Raising a lower bound with T1 and T2 operators, a few at a time: 6 electrons in 5 orbitals of the singlet [Li][Ge][CH3] with its Ge–C bond stretched to 3.55 Å

The singlet CH₃GeLi (SMILES [Li][Ge][CH3]), with its Ge–C bond stretched from 2.05 to 3.55 Å. Bond lengths in Å: Li–Ge 2.45. We keep 6 electrons in 5 delocalized RHF/def2-SVP orbitals, named by their main parts, and freeze the other 38. Filled in the mean field: 1 = σ(Li–Ge) + sp(Ge), 2 = σ(Ge–C) − sp(Ge), 3 = σ(Ge–C) − σ(Li–Ge) + sp(Ge). Empty: 4 = σ*(Ge–C), 5 = σ*(Li–Ge).

Let a_p and b_p remove an up and a down electron from orbital p, and E_pq = a_p†a_q + b_p†b_q. Then H = Σ h_pq E_pq + ½ Σ (pq|rs) (E_pq E_rs − δ_qr E_ps) is defined by these rounded integrals, with h_pq = h_qp and (pq|rs) = (qp|rs) = (rs|pq). Any others are set to zero. That can drop small repulsion integrals. With that and the rounding, this H is only a model of the active space. Energies are in millihartree.
h11 = −1965, h22 = −1490, h33 = −1531, h44 = −1513, h55 = −1143, h12 = 16, h13 = 15, h14 = −86, h15 = 171, h23 = 53, h24 = −101, h25 = 10, h34 = −60, h35 = −82, h45 = 7
(11|11) = 395, (11|22) = 245, (11|33) = 311, (11|44) = 321, (11|55) = 279, (22|22) = 327, (22|33) = 248, (22|44) = 280, (22|55) = 214, (33|33) = 286, (33|44) = 274, (33|55) = 246, (44|44) = 322, (44|55) = 238, (55|55) = 246
(12|12) = 37, (13|13) = 62, (14|14) = 59, (15|15) = 34, (23|23) = 59, (24|24) = 73, (25|25) = 16, (34|34) = 31, (35|35) = 27, (45|45) = 14
(11|12) = −21, (11|13) = −14, (11|14) = 15, (11|15) = −62, (11|23) = −50, (11|24) = 61, (11|34) = 31, (11|35) = 36, (11|45) = −13, (22|12) = 19, (22|13) = 16, (22|15) = −17, (22|23) = 49, (22|24) = −50, (22|25) = −15, (22|34) = −31, (22|45) = 18, (33|14) = 13, (33|15) = −30, (33|23) = −22, (33|24) = 15, (33|34) = 15, (33|35) = 17, (44|14) = 18, (44|15) = −42, (44|24) = 12, (44|25) = −13, (44|35) = 19, (55|13) = −29, (55|15) = −29, (55|23) = −22, (55|24) = 23
(12|13) = −21, (12|14) = 25, (12|23) = 25, (12|24) = −24, (12|35) = −14, (13|14) = 12, (13|15) = 16, (13|25) = −13, (15|24) = −12, (15|35) = −14, (23|24) = −56, (23|34) = −24, (23|35) = −16, (23|45) = 17, (24|25) = 12, (24|34) = 30, (24|35) = 18, (24|45) = −20

E₀ is the lowest energy of this finite-basis H for N↑ = 3 up and N↓ = 3 down electrons. Write u_p = a_p†a_p and d_p = b_p†b_p for the occupations. ⟨H⟩ is linear in the moments, the expectation values of normal-ordered products, which make up the reduced density matrices (RDMs). As H is real, we can take the state to be real, so that a product and its adjoint have the same moment. We also average every state over exchanging up and down, so that ⟨d1⟩ = ⟨u1⟩ and so on. Minimizing ⟨H⟩ over all values of the moments that meet a chosen set of necessary conditions is a semidefinite program, and gives a lower bound (the variational 2-RDM method, or bootstrap).

The N-representability conditions that we impose are:
- Sum rules: ⟨(N↑ − 3)X⟩ = ⟨(N↓ − 3)X⟩ = 0, where X is 1, a_p†a_q or b_p†b_q.
- The square O†O has ⟨O†O⟩ ≥ 0 for every real combination O of the operators in a chosen basis, so that their moment matrix ⟨A†B⟩ is positive semidefinite. It has a block for each way of changing N↑ and N↓, up to exchanging them: a†a (with b†b and 1), a†b, aa, ba, a†a†, a†b†, a and a†. Complete blocks give the P (pair), Q (hole pair) and G (particle–hole) conditions.

For a cubic operator O, the three-body terms cancel in the anticommutator {O†, O} = O†O + OO†, which we take as its square. So ⟨{O†, O}⟩ ≥ 0 is one more condition on the same moments (Erdahl). Cubic operators in the basis get blocks of their own, with entries ⟨{A†, B}⟩. The blocks are a†aa (with b†ba) and b†aa, which if complete give the T2 condition, and aaa and baa, which give T1. As in the T2′ condition, block a†aa can also take linear operators L′ and L″, through ⟨(O + L′)†(O + L′) + (O + L″)(O + L″)†⟩ ≥ 0.

This H is small enough to diagonalize, so we do that first. To make a trial state, we take the main kets of the exact lowest state, and optimize and round their amplitudes. This trial state, which we don't normalize, gives an upper bound. In its kets, pq creates the singlet pair a_p†b_q† + a_q†b_p†, and pp creates a_p†b_p†.
ψ = 1000|11 22 33⟩ − 185|11 33 44⟩ + 76|11 23 44⟩ − 74|11 22 44⟩ + 66|11 24 33⟩ + 62|14 22 33⟩ + 52|11 22 34⟩ − 51|22 33 44⟩ − 37|11 22 55⟩ − 30|11 24 35⟩ − 28|11 25 33⟩ − 24|11 33 45⟩ − 23|22 33 55⟩ + 17|11 22 35⟩ − 17|15 22 33⟩ − 16|11 33 55⟩ + 16|15 24 33⟩ − 15|13 22 55⟩ + 13|11 44 55⟩ − 10|13 22 44⟩ − 9|12 33 44⟩ + 7|11 22 45⟩ + 7|11 35 44⟩ + 7|33 44 55⟩ + 6|11 23 45⟩ − 6|11 25 44⟩ − 5|11 23 55⟩ − 5|11 24 55⟩ + 5|13 44 55⟩ − 5|15 33 44⟩ − 4|14 22 55⟩ − 4|24 33 55⟩ − 3|11 34 55⟩ − 3|13 24 55⟩ − 3|22 34 55⟩ + 3|22 44 55⟩ − 2|14 23 55⟩ + 2|15 23 44⟩ − 2|22 35 44⟩ − 2|23 44 55⟩ + 2|25 33 44⟩
Its energy is U ≈ −6097.603, and its correlation energy, counted from its first ket, is 34. The orbitals hold 1.98, 1.91, 1.97, 0.13 and 0.01 electrons. By the gap we mean U minus the lower bound, and by a gain or loss a rise or fall of the lower bound. We also use E₀ to judge our progress and decide when to stop.

We start with every linear and quadratic operator in the basis. The bound is then −6099.252.

At each step we look for single operators or small groups that would rule out the current minimizer, and shortlist them, mainly by cheap estimates that use ψ. We try each candidate by solving again, and keep the one that raises the bound most per operator. Those that we show or work through are picked afterwards: the winner, and a sample that favours large gains and violations. Choices are made before rounding, and ties or very near ties are broken arbitrarily. Gains, losses and computed bounds follow from the rounded gaps, so a very small gain or loss shows as zero. Moments, matrix entries, weights and other diagnostics are each rounded from unrounded values, so they can disagree in the last digits, or show as zero when small. Numbers are computed in floating point unless they are called proved. Proved bounds are rounded outwards, and the windows between them come from the printed numbers, as do percentages. By the minimizer we mean the optimal moments, taken near their analytic centre if they aren't unique.

The dual solution is a certificate: it writes ⟨H⟩ as the bound plus nonnegative terms, such as weighted squares. A term's slack is its value in ψ, so the slacks add up to the gap and show where the bound, or ψ, falls short. In a tight certificate, an operator's square can therefore have a large weight only if the operator nearly annihilates ψ. A certificate's split into squares isn't unique, so squares that we quote in different places can come from different splits.

Step 1. The gap is 1.649. We try 6 candidates, and show 4.
Terms with most slack, taking at most one from each block: the square of a2†a4 + b2†b4 − 0.6 a4†a5 + 1.55 + … with weight 51 has 0.26; the square of a1†b1 + a4†b5 − 0.8 a1†b3 + 0.78 a5†b5 + … with weight 45 has 0.14; the square of a1†b1† − 0.35 a1†b5† − 0.35 a5†b1† + 0.35 a2†b2† + … with weight 111 has 0.13.
The off-diagonal moments that lower the minimizer's energy most, relative to ψ, are ⟨a1†b1†b5a5⟩ = −0.034 (−0.024 in ψ; coefficient 68 in ⟨H⟩, counting every term with this moment), ⟨a2†b3†b4a4⟩ = −0.075 (−0.070 in ψ; coefficient 120 in ⟨H⟩) and ⟨a1†b1†b4a4⟩ = −0.052 (−0.047 in ψ; coefficient 118 in ⟨H⟩).
Gains from some candidates: b2†a5a2, b2†a4a3, b3†a5a2 and b4†a5a3 → 0.000; b2†a5a3, b4†a5a1, b4†a4a3, b4†a5a3 and b5†a5a2 → 0.014; b2†a5a3, b4†a5a1, b4†a5a3 and b5†a5a2 → 0.004; b2†a5a3, b4†a5a1, b4†a5a3, b5†a5a2 and b5†a5a4 → 0.024.
A larger group can help where its members can't. So when progress is slow, we may also add many of a block's operators at once, and repeatedly drop those that the certificate needs least. Of the groups along the way that are small enough for one step (never over 14) and keep over 15% of the gain that the pruning starts with, we take the one that gains most per operator. Blocks that are hardly violated or lack fewer than four operators are left out. A dash means that the operators added gain too little to be worth pruning, or that pruning left no such group. In block a†aa the pruning starts from only 64 of the missing operators.
block | lowest eigenvalue if complete | missing operators | gain from all | group left by pruning | its gain | per operator
a†aa | −0.0083 | 185 | 1.610 | – | – | –
b†aa | −0.0032 | 50 | 1.367 | b1†a4a2, b2†a5a1, b2†a3a2, b2†a4a2, b2†a5a2, b2†a4a3, b2†a5a3, b3†a3a2, b3†a4a2, b4†a2a1, b4†a4a2, b4†a5a2, b4†a4a3, b5†a5a4 | 0.279 | 0.020
baa | −0.0031 | 50 | 1.028 | – | – | –
We keep b1†a4a2, b2†a5a1, b2†a3a2, b2†a4a2, b2†a5a2, b2†a4a3, b2†a5a3, b3†a3a2, b3†a4a2, b4†a2a1, b4†a4a2, b4†a5a2, b4†a4a3 and b5†a5a4.

Step 2. The gap is 1.370. We try 29 candidates, and show 6.
Slack in each block or other part of the certificate, leaving out any that rounds to zero: a†a 0.60, a†b 0.29, ba 0.04, a†a† 0.06, a†b† 0.25, b†aa 0.13.
Gains from some candidates: b1†a4a1 → 0.035; b1†a4a3 → 0.026; b2†a4a1 → 0.043; b3†a4a3 → 0.032; b3†a5a4 → 0.042; b5†a3a2 → 0.003.
We again add many operators at once and prune them. In block a†aa the pruning starts from only 64 of the missing operators.
block | lowest eigenvalue if complete | missing operators | gain from all | group left by pruning | its gain | per operator
a†aa | −0.0072 | 185 | 1.331 | – | – | –
b†aa | −0.0024 | 36 | 1.088 | b1†a4a1, b2†a5a4, b3†a5a4, b4†a5a3, b5†a4a3 | 0.220 | 0.044
baa | −0.0022 | 50 | 0.754 | – | – | –
We keep b1†a4a1, b2†a5a4, b3†a5a4, b4†a5a3 and b5†a4a3.

In tables, O combines the new operators, and perhaps some already in the basis, so that its square has a negative average at the minimizer.

Steps 3 to 12, showing only what we keep:
step | gap | add | O | ⟨{O†, O}⟩ | in ψ | gain
3 | 1.150 | b4†a3a1 | (no short one found with round coefficients and a sizeable violation) | – | – | 0.064
4 | 1.086 | b3†a4a3 | b2†a4a2 − 0.9 b3†a4a3 + 0.8 b2†a4a3 + 0.7 b5†a5a4 + 0.04 b2†a5a4 | −0.00071 | 0.0013 | 0.055
5 | 1.031 | b4†a4a1 | (no short one found with round coefficients and a sizeable violation) | – | – | 0.044
6 | 0.987 | b1†a5a2, b2†a3a1, b3†a5a1, b3†a5a3, b5†a5a2 | (no short one found with round coefficients and a sizeable violation) | – | – | 0.175
7 | 0.812 | b1†a2a1 | (no short one found with round coefficients and a sizeable violation) | – | – | 0.040
8 | 0.772 | b5†a3a2 | (no short one found with round coefficients and a sizeable violation) | – | – | 0.043
9 | 0.729 | b1†a5a1, b1†a5a4 | b1†a5a1 + 0.2 b3†a5a1 + 0.07 b1†a5a4 + 0.06 b1†a5a2 + 0.01 b3†a5a4 | −0.00012 | 0.00032 | 0.073
10 | 0.656 | b5†a3a1 | b1†a5a1 − 0.2 b3†a5a1 + 0.06 b1†a5a4 + 0.025 b5†a3a1 − 0.01 b3†a5a4 | −0.000082 | 0.000092 | 0.040
11 | 0.616 | b1†a3a2, b3†a2a1 | b1†a3a2 − 0.8 b3†a2a1 + 0.8 b4†a4a2 − 0.8 b5†a5a2 + 0.4 b4†a5a3 − 0.3 b1†a5a1 | −0.00049 | 0.0011 | 0.067
12 | 0.549 | b4†a5a1 | (no short one found with round coefficients and a sizeable violation) | – | – | 0.029

If a square averages to −v at the minimizer, forcing it up to zero should raise the bound by about kv²/2, where k is its stiffness. A new operator often gains more than that, since it allows other squares too. One extra solve gives the stiffness of every square: 1/k = gᵀ(∇²Φ)⁻¹g, where g is the gradient of that average with respect to the independent moments, and Φ = −μ Σ log det is the interior-point solver's barrier, summed over the blocks and scalar inequalities, at the central path's point with μ = gap/200.

Step 13. The gap is 0.520. We try 19 candidates, and show 8.
Slack by part: a†a 0.15, a†b 0.05, ba 0.02, a†a† 0.02, a†b† 0.10, b†aa 0.18.
add | lowest eigenvector of the enlarged matrix | eigenvalue −v | eigenvector's square in ψ | k | kv²/2 | gain
b1†a3a1 | 0.7 b1†a5a1 − 0.6 b1†a3a1 − 0.2 b1†a4a1 − 0.2 b5†a5a2 + … | −0.00033 | 0.00019 | 260000 | 0.014 | 0.024
b1†a4a3 | 0.5 b1†a4a3 + 0.5 b1†a4a2 + 0.3 b3†a5a1 + 0.2 b1†a5a2 + … | −0.00032 | 0.00014 | 470000 | 0.024 | 0.034
b2†a2a1 | 0.4 b1†a5a1 − 0.4 b1†a4a1 − 0.3 b4†a5a2 − 0.3 b2†a2a1 + … | −0.00023 | 0.00012 | 390000 | 0.010 | 0.030
b3†a3a1 | 0.8 b1†a5a1 − 0.2 b3†a5a3 + 0.2 b2†a5a1 + 0.1 b3†a3a1 + … | −0.000077 | 0.000093 | 880000 | 0.003 | 0.006
b4†a5a4 | 0.4 b4†a5a4 − 0.4 b4†a4a2 − 0.4 b2†a4a3 − 0.4 b4†a5a3 + … | −0.00027 | 0.000067 | 230000 | 0.008 | 0.020
b5†a2a1 | 0.6 b1†a4a1 − 0.4 b4†a5a1 − 0.3 b1†a2a1 + 0.018 b5†a2a1 + … | −0.00014 | 0.00014 | 1100000 | 0.011 | 0.017
b5†a5a1 | 0.5 b4†a5a3 + 0.4 b2†a5a1 − 0.3 b4†a5a1 − 0.2 b5†a5a1 + … | −0.000086 | 0.00019 | 1100000 | 0.004 | 0.009
b5†a5a3 | 0.6 b5†a5a3 + 0.3 b2†a5a1 − 0.3 b2†a5a3 + 0.3 b5†a5a2 + … | −0.00026 | 0.00033 | 220000 | 0.007 | 0.019
We keep b1†a4a3. Since b1†a4a3 puts an electron into the nearly full σ(Li–Ge) + sp(Ge), and its adjoint puts an electron into the nearly full orbital 3, both nearly annihilate ψ, and its square averages to only 0.0056 there. The new certificate has b1†a4a3 in the square of b1†a4a2 + 0.63 b1†a4a3 − 0.41 b5†a5a4 + 0.41 b3†a5a1 + …, with weight 87, and its cross terms with b1†a4a3 supply −110 of the coefficient −200 of ⟨d1a2†a3⟩ in ⟨H⟩.

Step 14. The gap is 0.486. We try 18 candidates.
Terms with most slack: the square of a3†a5 + b3†b5 + 0.73 a2†a4 + 0.73 b2†b4 + … with weight 66 has 0.09; the square of a1†b1† + 0.7 a2†b2† + 0.35 a2†b3† + 0.35 a3†b2† + … with weight 135 has 0.06.
As a check, we then solve for each operator not yet in block b†aa, with these gains: b1†a3a1 → 0.024; b1†a5a3 → 0.011; b2†a2a1 → 0.026; b2†a4a1 → 0.008; b3†a3a1 → 0.006; b3†a4a1 → 0.016; b3†a5a2 → 0.014; b4†a3a2 → 0.021; b4†a5a4 → 0.017; b5†a2a1 → 0.015; b5†a4a1 → 0.011; b5†a5a1 → 0.006; b5†a4a2 → 0.012; b5†a5a3 → 0.022.
The best of these is also the best of our candidates. We keep b2†a2a1, which takes two electrons from σ(Li–Ge) + sp(Ge) and σ(Ge–C) − sp(Ge) and puts one into σ(Ge–C) − sp(Ge).

Step 15. The gap is 0.460. We try 13 candidates, and show 7.
add | eigenvector | −v | in ψ | k | kv²/2 | gain
b1†a3a1 | 0.6 b1†a3a1 − 0.6 b1†a5a1 + 0.2 b1†a4a1 + 0.2 b5†a5a2 + … | −0.00037 | 0.00021 | 260000 | 0.018 | 0.025
b1†a5a3 | 0.6 b1†a5a1 − 0.4 b1†a5a3 − 0.3 b3†a5a1 + 0.3 b4†a5a3 + … | −0.00020 | 0.00012 | 320000 | 0.006 | 0.012
b2†a4a1 | 0.4 b1†a4a2 + 0.4 b2†a4a1 + 0.4 b1†a4a1 − 0.3 b2†a5a1 + … | −0.00016 | 0.00011 | 440000 | 0.006 | 0.010
b3†a3a1 | 0.7 b1†a5a1 + 0.3 b4†a5a3 − 0.2 b4†a5a1 + 0.1 b3†a3a1 + … | −0.000056 | 0.00011 | 1200000 | 0.002 | 0.005
b3†a5a2 | 0.4 b1†a4a2 + 0.4 b2†a5a2 + 0.4 b3†a5a2 + 0.3 b1†a4a3 + … | −0.00021 | 0.000079 | 340000 | 0.007 | 0.015
b4†a3a2 | 0.7 b2†a4a2 + 0.2 b4†a4a2 + 0.2 b1†a2a1 − 0.1 b4†a3a2 + … | −0.00026 | 0.000060 | 510000 | 0.017 | 0.021
b5†a5a3 | 0.6 b5†a5a3 − 0.4 b1†a5a1 + 0.4 b5†a5a2 + 0.3 b1†a4a1 + … | −0.00021 | 0.00019 | 380000 | 0.008 | 0.021
We keep b1†a3a1. To see why b1†a3a1 and b4†a3a1 go together, note that b1†a3a1|14 22 33⟩ = −b4†a3a1|11 22 33⟩. These kets have amplitudes 62 and 1000 in ψ, so they cancel in b1†a3a1 + 0.062 b4†a3a1. Its square averages to 0.00080 in ψ, against 0.0044 for b1†a3a1 alone. The new certificate has b1†a3a1 in the square of b1†a5a1 − 0.43 b1†a4a2 − 0.37 b1†a3a1 − 0.36 b3†a5a3 + …, with weight 109, and its cross terms with b1†a3a1 supply 80 of the coefficient 144 of ⟨d1a3†a5⟩ in ⟨H⟩.

Step 16. The gap is 0.435. We try 14 candidates, and show 8.
add | eigenvector | −v | in ψ | k | kv²/2 | gain
b3†a3a1 | 0.6 b1†a3a1 + 0.4 b1†a5a1 + 0.3 b4†a5a3 + 0.2 b3†a3a1 + … | −0.00012 | 0.00012 | 380000 | 0.003 | 0.005
b3†a4a1 | 0.5 b1†a4a3 + 0.4 b3†a4a1 − 0.4 b1†a5a1 − 0.4 b1†a2a1 + … | −0.00027 | 0.000089 | 310000 | 0.011 | 0.017
b3†a5a2 | 0.4 b1†a4a2 + 0.4 b2†a5a2 + 0.4 b3†a5a2 + 0.3 b1†a4a3 + … | −0.00017 | 0.00010 | 320000 | 0.005 | 0.012
b4†a3a2 | 0.7 b2†a4a2 − 0.3 b3†a4a3 + 0.2 b4†a4a2 − 0.1 b4†a3a2 + … | −0.00026 | 0.000049 | 470000 | 0.016 | 0.019
b4†a5a4 | 0.5 b2†a4a3 + 0.5 b4†a4a2 − 0.4 b4†a5a4 − 0.4 b5†a5a4 + … | −0.00018 | 0.000093 | 310000 | 0.005 | 0.014
b5†a4a1 | 0.4 b1†a3a1 + 0.3 b4†a5a3 + 0.3 b1†a4a2 − 0.1 b5†a4a1 + … | −0.00015 | 0.00016 | 670000 | 0.008 | 0.011
b5†a5a1 | 0.7 b1†a3a1 + 0.4 b4†a5a3 − 0.3 b5†a5a1 − 0.3 b4†a5a1 + … | −0.00025 | 0.00014 | 400000 | 0.013 | 0.013
b5†a5a3 | 0.6 b5†a5a3 − 0.5 b1†a3a1 − 0.2 b1†a5a1 + 0.2 b2†a5a1 + … | −0.00033 | 0.000050 | 550000 | 0.030 | 0.037
We keep b5†a5a3. Note that b5†a5a3|11 25 33⟩ = −b5†a3a2|11 22 33⟩. These kets have amplitudes −28 and 1000 in ψ, so they cancel in b5†a5a3 − 0.028 b5†a3a2. Its square averages to 0.0013 in ψ, against 0.0022 for b5†a5a3 alone. The new certificate has b5†a5a3 in the square of b5†a5a3 − 0.82 b1†a3a1 + 0.37 b1†a4a1 − 0.34 b1†a5a1 + …, with weight 89.

Step 17. The gap is 0.398. We try 16 candidates, and show 7.
add | eigenvector | −v | in ψ | k | kv²/2 | gain
b2†a4a1 | 0.4 b2†a4a1 + 0.4 b1†a4a2 − 0.3 b4†a5a1 + 0.3 b1†a4a1 + … | −0.00012 | 0.00012 | 510000 | 0.004 | 0.008
b2†a4a1, b5†a4a1 | 0.4 b5†a5a4 + 0.4 b2†a4a1 − 0.4 b5†a5a3 + 0.3 b1†a4a1 + … | −0.00022 | 0.00018 | 450000 | 0.011 | 0.017
b3†a3a1 | 0.5 b1†a4a1 + 0.5 b5†a5a3 + 0.3 b4†a5a3 + 0.2 b3†a3a1 + … | −0.000077 | 0.000073 | 980000 | 0.003 | 0.008
b3†a4a1 | 0.5 b1†a4a3 + 0.4 b3†a4a1 − 0.4 b1†a2a1 + 0.2 b5†a5a4 + … | −0.00017 | 0.000073 | 400000 | 0.006 | 0.010
b3†a5a2 | 0.4 b2†a5a2 + 0.3 b3†a5a2 + 0.3 b1†a4a2 − 0.3 b2†a5a1 + … | −0.00017 | 0.00010 | 390000 | 0.006 | 0.014
b4†a3a2 | 0.6 b2†a4a2 − 0.4 b3†a4a3 + 0.3 b4†a4a2 − 0.09 b4†a3a2 + … | −0.00016 | 0.000046 | 540000 | 0.007 | 0.013
b5†a2a1 | 0.6 b1†a4a1 − 0.3 b3†a4a3 − 0.3 b4†a5a1 + 0.019 b5†a2a1 + … | −0.000070 | 0.000092 | 910000 | 0.002 | 0.004
We keep b3†a5a2. The new certificate has b3†a5a2 in the square of b1†a5a1 − 0.82 b2†a5a2 − 0.75 b4†a4a2 − 0.42 b4†a5a3 − 0.42 b3†a5a2 + …, with weight 40, and its cross terms with b3†a5a2 supply −14 of the coefficient −96 of ⟨a2†b4†b3a3⟩ in ⟨H⟩.

Step 18. The gap is 0.384. We try 15 candidates, and show 6.
Slack by part: a†a 0.128, a†b 0.025, ba 0.016, a†a† 0.010, a†b† 0.067, b†aa 0.138.
add | eigenvector | −v | in ψ | k | kv²/2 | gain
b2†a4a1, b5†a4a2 | 0.5 b2†a4a1 − 0.4 b2†a5a2 + 0.3 b3†a4a3 − 0.2 b2†a5a3 + … | −0.00021 | 0.00014 | 310000 | 0.007 | 0.016
b3†a4a1 | 0.5 b3†a4a1 + 0.4 b1†a4a3 − 0.4 b1†a2a1 − 0.3 b5†a5a3 + … | −0.00019 | 0.000087 | 450000 | 0.008 | 0.012
b4†a3a2 | 0.7 b2†a4a2 − 0.4 b3†a4a3 − 0.3 b1†a3a2 − 0.1 b4†a3a2 + … | −0.00018 | 0.000072 | 420000 | 0.007 | 0.011
b4†a5a4 | 0.4 b4†a5a4 − 0.4 b2†a4a3 − 0.3 b4†a5a3 − 0.3 b4†a4a2 + … | −0.00016 | 0.00010 | 500000 | 0.006 | 0.013
b5†a4a1 | 0.5 b5†a5a4 − 0.4 b5†a5a3 + 0.3 b4†a4a1 + 0.1 b5†a4a1 + … | −0.00010 | 0.00013 | 630000 | 0.003 | 0.005
b5†a4a2 | 0.3 b5†a5a2 + 0.3 b2†a5a1 − 0.3 b1†a4a1 + 0.2 b5†a4a2 + … | −0.000073 | 0.00015 | 1000000 | 0.003 | 0.006
We keep b4†a5a4, which takes two electrons from σ*(Ge–C) and σ*(Li–Ge) and puts one into σ*(Ge–C).

Step 19. The gap is 0.371. We try 13 candidates, and show 7.
add | eigenvector | −v | in ψ | k | kv²/2 | gain
b1†a5a3 | 0.5 b1†a5a1 + 0.4 b1†a3a2 + 0.3 b1†a2a1 − 0.2 b1†a5a3 + … | −0.000040 | 0.00012 | 780000 | 0.001 | 0.003
b2†a4a1, b3†a4a1, b5†a4a2 | 0.4 b2†a4a1 − 0.4 b2†a5a2 + 0.3 b3†a4a1 + 0.3 b5†a5a4 + … | −0.00028 | 0.00019 | 270000 | 0.011 | 0.032
b2†a4a1, b4†a3a2, b5†a4a2 | 0.5 b2†a4a1 − 0.4 b2†a5a2 + 0.4 b2†a4a2 − 0.2 b1†a3a2 + … | −0.00027 | 0.00013 | 290000 | 0.011 | 0.035
b2†a4a1, b5†a4a1 | 0.4 b2†a4a1 − 0.4 b5†a5a3 − 0.3 b2†a5a2 + 0.3 b1†a4a1 + … | −0.00022 | 0.00014 | 340000 | 0.008 | 0.019
b3†a4a1 | 0.4 b3†a4a1 + 0.4 b1†a4a3 − 0.4 b1†a2a1 − 0.3 b5†a5a3 + … | −0.00018 | 0.00010 | 520000 | 0.008 | 0.012
b4†a3a2 | 0.7 b2†a4a2 − 0.4 b3†a4a3 − 0.3 b1†a3a2 − 0.1 b4†a3a2 + … | −0.00015 | 0.000062 | 470000 | 0.005 | 0.012
b5†a4a1 | 0.4 b5†a5a4 − 0.4 b5†a5a3 + 0.3 b4†a4a1 + 0.09 b5†a4a1 + … | −0.00011 | 0.00012 | 580000 | 0.004 | 0.007
We keep b3†a4a1. Note that b3†a4a1|11 23 44⟩ = b4†a2a1|11 22 33⟩. These kets have amplitudes 76 and 1000 in ψ, so they cancel in b3†a4a1 − 0.076 b4†a2a1. Its square averages to 0.0076 in ψ, against 0.013 for b3†a4a1 alone. The new certificate has b3†a4a1 in the square of b3†a4a1 − 0.79 b1†a2a1 + 0.79 b5†a5a4 + 0.73 b1†a4a3 + …, with weight 20.

Step 20. The gap is 0.359. We try 12 candidates, and show 6.
add | eigenvector | −v | in ψ | k | kv²/2 | gain
b1†a5a3 | 0.6 b1†a5a1 + 0.4 b1†a2a1 + 0.3 b1†a3a2 − 0.3 b1†a5a3 + … | −0.000077 | 0.000088 | 620000 | 0.002 | 0.005
b2†a4a1, b4†a3a2, b5†a4a2 | 0.4 b2†a4a1 − 0.4 b2†a5a2 + 0.3 b2†a4a2 + 0.3 b4†a5a4 + … | −0.00028 | 0.00019 | 250000 | 0.010 | 0.035
b2†a4a1, b5†a4a2 | 0.5 b2†a4a1 − 0.3 b2†a5a2 + 0.3 b3†a4a3 + 0.3 b4†a5a4 + … | −0.00021 | 0.00018 | 320000 | 0.007 | 0.020
b4†a3a2 | 0.6 b2†a4a2 − 0.4 b3†a4a3 + 0.3 b5†a5a4 − 0.1 b4†a3a2 + … | −0.00015 | 0.000057 | 490000 | 0.006 | 0.013
b5†a4a1 | 0.4 b5†a5a4 − 0.4 b1†a2a1 − 0.3 b1†a4a2 + 0.08 b5†a4a1 + … | −0.000074 | 0.00011 | 1100000 | 0.003 | 0.007
b5†a4a2 | 0.3 b4†a4a2 − 0.3 b2†a5a1 + 0.3 b1†a2a1 − 0.2 b5†a4a2 + … | −0.000073 | 0.00018 | 940000 | 0.003 | 0.007
We keep b4†a3a2. Note that b2†a4a2|11 23 44⟩ = b4†a3a2|11 22 33⟩. These kets have amplitudes 76 and 1000 in ψ, so they cancel in b2†a4a2 − 0.076 b4†a3a2. Its square averages to 0.0010 in ψ, against 0.0062 for b2†a4a2 alone.

Step 21. The gap is 0.346. We try 8 candidates, and show 6.
Terms with most slack: the square of a3†a5 + b3†b5 − 0.72 a1†a5 − 0.72 b1†b5 + … with weight 72 has 0.08; the square of b2†a5a1 − 0.68 b1†a2a1 − 0.65 b1†a5a1 + 0.62 b4†a5a2 + … with weight 54 has 0.035.
add | eigenvector | −v | in ψ | k | kv²/2 | gain
b2†a4a1 | 0.4 b2†a4a1 + 0.4 b1†a4a2 − 0.3 b2†a5a2 + 0.3 b1†a4a1 + … | −0.00011 | 0.000079 | 720000 | 0.004 | 0.010
b2†a4a1, b5†a4a2 | 0.5 b2†a4a1 − 0.4 b2†a5a2 + 0.3 b4†a5a4 + 0.2 b3†a4a1 + … | −0.00023 | 0.00020 | 290000 | 0.008 | 0.022
b3†a3a1 | 0.5 b5†a5a3 + 0.3 b1†a4a1 + 0.3 b2†a5a1 + 0.2 b3†a3a1 + … | −0.000049 | 0.000089 | 1500000 | 0.002 | 0.004
b5†a2a1 | 0.5 b1†a4a1 − 0.4 b1†a5a1 − 0.3 b4†a5a1 + 0.018 b5†a2a1 + … | −0.000072 | 0.000064 | 1300000 | 0.003 | 0.006
b5†a4a1 | 0.5 b5†a5a4 − 0.4 b1†a4a2 − 0.4 b1†a2a1 + 0.07 b5†a4a1 + … | −0.000064 | 0.00014 | 1100000 | 0.002 | 0.005
b5†a4a2 | 0.3 b2†a5a1 − 0.3 b1†a4a2 − 0.3 b1†a4a1 + 0.2 b5†a4a2 + … | −0.00010 | 0.00018 | 680000 | 0.003 | 0.008
We keep b2†a4a1 and b5†a4a2. Note that b2†a4a1|11 33 44⟩ = −b4†a2a1|11 22 33⟩. These kets have amplitudes −185 and 1000 in ψ, so they cancel in b2†a4a1 − 0.18 b4†a2a1. Its square averages to 0.0072 in ψ, against 0.039 for b2†a4a1 alone. The new certificate has b2†a4a1 in the square of b1†a4a2 + b2†a4a1 − 0.92 b2†a5a2 − 0.71 b5†a5a3 + …, with weight 31.

Step 22. The gap is 0.324. We try 10 candidates, and show 9.
add | eigenvector | −v | in ψ | k | kv²/2 | gain
b1†a5a3 | 0.5 b1†a5a1 + 0.3 b1†a3a2 + 0.3 b1†a2a1 − 0.3 b1†a5a3 + … | −0.000060 | 0.00011 | 1100000 | 0.002 | 0.005
b1†a5a3, b5†a2a1, b5†a4a1 | 0.5 b1†a2a1 − 0.4 b1†a4a1 − 0.3 b5†a5a4 + 0.3 b1†a5a1 + … | −0.00015 | 0.00012 | 920000 | 0.010 | 0.028
b1†a5a3, b5†a4a1 | 0.4 b1†a2a1 + 0.3 b1†a3a2 − 0.3 b5†a5a4 + 0.3 b1†a4a2 + … | −0.00011 | 0.00015 | 750000 | 0.005 | 0.014
b3†a3a1 | 0.4 b5†a5a3 + 0.4 b2†a5a1 − 0.3 b1†a4a3 + 0.2 b3†a3a1 + … | −0.000030 | 0.000072 | 1900000 | 0.001 | 0.003
b5†a2a1 | 0.4 b1†a5a1 − 0.4 b1†a4a1 − 0.4 b2†a3a2 − 0.022 b5†a2a1 + … | −0.000071 | 0.000058 | 1900000 | 0.005 | 0.010
b5†a2a1, b5†a4a1 | 0.5 b1†a4a1 − 0.5 b1†a2a1 + 0.4 b5†a5a4 − 0.3 b1†a4a2 + … | −0.00013 | 0.00011 | 1300000 | 0.011 | 0.023
b5†a2a1, b5†a4a1, b5†a5a1 | 0.5 b1†a4a1 + 0.4 b5†a5a4 − 0.4 b1†a2a1 − 0.3 b1†a5a1 + … | −0.00016 | 0.00012 | 870000 | 0.011 | 0.035
b5†a4a1 | 0.5 b5†a5a4 + 0.3 b1†a4a1 − 0.3 b1†a2a1 + 0.07 b5†a4a1 + … | −0.000062 | 0.00018 | 1700000 | 0.003 | 0.006
b5†a5a1 | 0.5 b1†a3a1 − 0.5 b1†a5a1 − 0.3 b5†a5a1 − 0.2 b1†a4a3 + … | −0.000077 | 0.000054 | 1300000 | 0.004 | 0.009
We keep b5†a2a1 and b5†a4a1.

Step 23. The gap is 0.301. We try 3 candidates.
add | eigenvector | −v | in ψ | k | kv²/2 | gain
b1†a5a3 | 0.4 b1†a5a1 + 0.3 b1†a2a1 + 0.3 b2†a5a2 − 0.3 b1†a5a3 + … | −0.000056 | 0.000090 | 1200000 | 0.002 | 0.005
b3†a3a1 | 0.4 b2†a5a1 − 0.3 b1†a4a2 − 0.3 b1†a4a3 + 0.3 b3†a3a1 + … | −0.000051 | 0.00010 | 1400000 | 0.002 | 0.005
b5†a5a1 | 0.6 b1†a3a1 − 0.4 b5†a5a1 − 0.4 b1†a5a1 − 0.3 b1†a4a3 + … | −0.00011 | 0.000062 | 990000 | 0.006 | 0.012
We keep b5†a5a1, which takes two electrons from σ(Li–Ge) + sp(Ge) and σ*(Li–Ge) and puts one into σ*(Li–Ge). The new certificate has b5†a5a1 in the square of b1†a3a1 − 0.71 b1†a4a3 − 0.56 b5†a5a1 − 0.52 b1†a4a2 + …, with weight 72.

Step 24. The gap is 0.289. We try 2 candidates.
Gains from some candidates: b1†a5a3 → 0.004; b3†a3a1 → 0.002.
We keep b1†a5a3. Since b1†a5a3 takes an electron from the nearly empty σ*(Li–Ge), and its adjoint puts an electron into the nearly full orbital 3, both nearly annihilate ψ, and its square averages to only 0.014 there.

At steps 5, 17 and 24 we also tried adding many operators at once and pruning them, but got no better small group. With 49 operators added, the bound is −6097.888 and the gap is 0.285. We stop here, after trying one more step and undoing it, because its best candidate, b3†a3a1, would gain only 0.003. Adding many operators at once and pruning them gives no better small group.

To judge what completing one block would gain, we can add up kv²/2 over the negative eigenvectors that it would have at the last minimizer:
block | lowest eigenvalue | Σ kv²/2 | gain
a†aa | −0.0031 | 0.53 | 0.247
b†aa | −0.000030 | 0.001 | 0.003
aaa | 0 | 0 | 0.000
baa | −0.00030 | 0.033 | 0.043
Completing every cubic block would leave a gap of 0.037.

To see which of the first 18 choices still matter, we take each out of the final basis in turn:
operators | gain when added | loss if removed now
b1†a4a2, b2†a5a1, b2†a3a2, b2†a4a2, b2†a5a2, b2†a4a3, b2†a5a3, b3†a3a2, b3†a4a2, b4†a2a1, b4†a4a2, b4†a5a2, b4†a4a3, b5†a5a4 | 0.279 | 0.664
b1†a4a1, b2†a5a4, b3†a5a4, b4†a5a3, b5†a4a3 | 0.220 | 0.110
b4†a3a1 | 0.064 | 0.008
b3†a4a3 | 0.055 | 0.022
b4†a4a1 | 0.044 | 0.005
b1†a5a2, b2†a3a1, b3†a5a1, b3†a5a3, b5†a5a2 | 0.175 | 0.055
b1†a2a1 | 0.040 | 0.039
b5†a3a2 | 0.043 | 0.009
b1†a5a1, b1†a5a4 | 0.073 | 0.050
b5†a3a1 | 0.040 | 0.019
b1†a3a2, b3†a2a1 | 0.067 | 0.031
b4†a5a1 | 0.029 | 0.005
b1†a4a3 | 0.034 | 0.032
b2†a2a1 | 0.026 | 0.007
b1†a3a1 | 0.025 | 0.030
b5†a5a3 | 0.037 | 0.015
b3†a5a2 | 0.014 | 0.019
b4†a5a4 | 0.013 | 0.020

Call an orbital full if it holds over 1.5 electrons in ψ, empty if under 0.5, and otherwise half-full. This is what the bound loses when a whole class of operators is taken out of the basis, leaving aside the constant and any linear operators:
takes electrons from | puts them into | operators | loss
full, full | full | 8 | 0.207
empty, full | full | 18 | 0.668
empty, empty | full | 3 | 0.094
full, full | empty | 6 | 0.166
empty, full | empty | 12 | 0.360
empty, empty | empty | 2 | 0.040

The sum-of-squares certificate for the conditions that we chose, rounded to rational numbers and verified in exact arithmetic, proves E₀ ≥ −6097.888. These are some of its main squares:
weight | operator | slack
214 | b1†a5a1 − 0.36 b3†a4a2 − 0.28 b5†a5a4 − 0.17 b3†a5a3 + … | 0.009
136 | b1†a4a2 + 0.41 b1†a4a3 + 0.39 b2†a4a1 − 0.36 b2†a5a1 + … | 0.014
127 | b1†a4a1 − 0.53 b1†a2a1 + 0.5 b1†a4a3 + 0.45 b1†a3a2 + … | 0.017
101 | b1†a3a1 − 0.4 b5†a5a1 − 0.36 b2†a4a2 + 0.32 b3†a4a3 + … | 0.009
78 | b1†a2a1 + 0.67 b1†a3a2 + 0.48 b5†a5a3 + 0.3 b4†a4a2 + … | 0.026
68 | b2†a4a2 − 0.54 b3†a4a3 + 0.4 b4†a4a3 − 0.39 b2†a4a3 + … | 0.005

With the trial state, we have proved −6097.888 ≤ E₀ ≤ −6097.603, a window of 0.285, or 0.84% of ψ's correlation energy. Our earlier diagonalization gave E₀ ≈ −6097.635, so the lower bound is off by 0.253 and the upper by 0.032.